Young-diagram inequalities for an SU(3) strip with three sites, two pentagons and one hexagon per cell

For each n ∈ ℤ, the sites aₙ, bₙ and cₙ have three states (colours), P swaps two sites, and

H = Σₙ [P(aₙ, bₙ) + P(aₙ, bₙ₊₁) + P(bₙ, cₙ₊₁) + P(cₙ, aₙ₊₂) + P(cₙ, cₙ₊₁)].

Bound the ground-state energy per cell, e, in exact rationals.

Bounds are rounded outwards (lower ones down, upper ones up), but values after ≈ are rounded to the nearest. The gap and percentages come from the printed bounds.

Averaged over n, let x = ⟨P(aₙ, bₙ)⟩, y = ⟨P(aₙ, bₙ₊₁)⟩, z = ⟨P(bₙ, cₙ₊₁) + P(cₙ, aₙ₊₂)⟩/2 and u = ⟨P(cₙ, cₙ₊₁)⟩, so that e = x + y + 2z + u. A block here is two groups of sites, with one coupling inside each and one between them. The sum P(A) of all swaps in a group equals Σ(column − row) over the boxes of its Young diagram, which has at most three rows and is written by row lengths. The swaps across are P(A; B) = P(A ∪ B) − P(A) − P(B), and α⊗β → γ gives the diagrams of A, B and A ∪ B. A block's lowest level, averaged over its images under the lattice's symmetries, is a linear inequality on the means, and a linear program combines these.

Single bonds give x ≥ −1, y ≥ −1, z ≥ −1 and u ≥ −1, so e ≥ −1 − 1 − 2 − 1 = −5. Such blocks of three gain nothing in x, y, z and u alone.

Blocks of four sites:
- P(a₁, a₂, c₃; b₂) is least for [21]⊗[1] → [211], at −2 − 0 = −2, so x + y + z ≥ −2 (the last optimum had −3).
- P(b₁, c₁, c₃; c₂) is least for [21]⊗[1] → [211], at −2 − 0 = −2, so z + 2u ≥ −2 (was −3).
- P(b₁, c₁, a₄; c₂) is least for [21]⊗[1] → [211], at −2 − 0 = −2, so 2z + u ≥ −2 (was −3).
Then e = (x + y + z) + (1/3)(z + 2u) + (1/3)(2z + u) ≥ −2 − 2/3 − 2/3 = −10/3 ≈ −3.3333. An optimal point is x = −1, y = −1/3, z = −2/3, u = −2/3.

Blocks of five sites:
- P(b₁, c₁, c₃, a₄; c₂) is least for [22]⊗[1] → [221], at −2 − 0 = −2, tied with [31]⊗[1] → [311], so z + u ≥ −1 (was −4/3).
Then e = (x + y + z) + (z + u) ≥ −2 − 1 = −3. An optimal point is x = −1, y = −1, z = 0, u = −1. Such blocks of six gain nothing in x, y, z and u alone.

All two-group blocks of up to six among nine consecutive sites (ordered a₁, b₁, c₁, a₂, …), with 16 unknowns, stay at −3.

From above, take products of antisymmetrized blocks. A swap is −1 inside one, and between blocks its mean is the chance of equal colours. Periods of 1, 2, 3 and 4 cells were searched.
- Single sites, repeated every two cells: give colour 1 to a₁, a₂, colour 2 to b₁, c₁ and colour 3 to b₂, c₂. Then x = 0, y = 0, z = 0 and u = 0, so e ≤ 0.
- Pairs, repeated every four cells: antisymmetrize b₁c₂ in colours {1, 2}, a₂b₃ in colours {1, 3}, a₃b₄ in colours {1, 2} and c₃a₅ in colours {1, 3}; give colour 2 to b₂, c₄ and colour 3 to c₁, a₄. Then x = (2×1/4 + 2×0)/4 = 1/8, y = (2×0 − 2×1)/4 = −1/2, z = (−2×1 + 6×0)/8 = −1/4 and u = (3×0 + 1/4)/4 = 1/16, so e ≤ −13/16 = −0.8125.
- Up to three sites, repeated every cell: antisymmetrize a₁b₁c₂ in a singlet. Then x = −1, y = 1/3, z = (−1 + 1/3)/2 = −1/3 and u = 1/3, so e ≤ −1.

Numerically, weighted clusters of 9 sites certify e ≥ −3.172 (0.3 s for the best cluster tried), and a matrix-product state of bond dimension 32 certifies e ≤ −2.002 (6 s). The gap between the rational bounds −3 and −1 is 2.00, about 55% of the best upper bound's depth below the infinite-temperature energy of 5/3.

The matrix-product state has x = −0.790, y = −0.327, z = −0.227 and u = −0.432 (uncertified).

With coupling J on the u bonds, e = x + y + 2z + Ju. The inequalities above give:

J | optimal x, y, z, u | e ≥
0 to 1 | −1, 0, −1, 0 | −3
1 to 4 | −1, −1, 0, −1 | −2 − J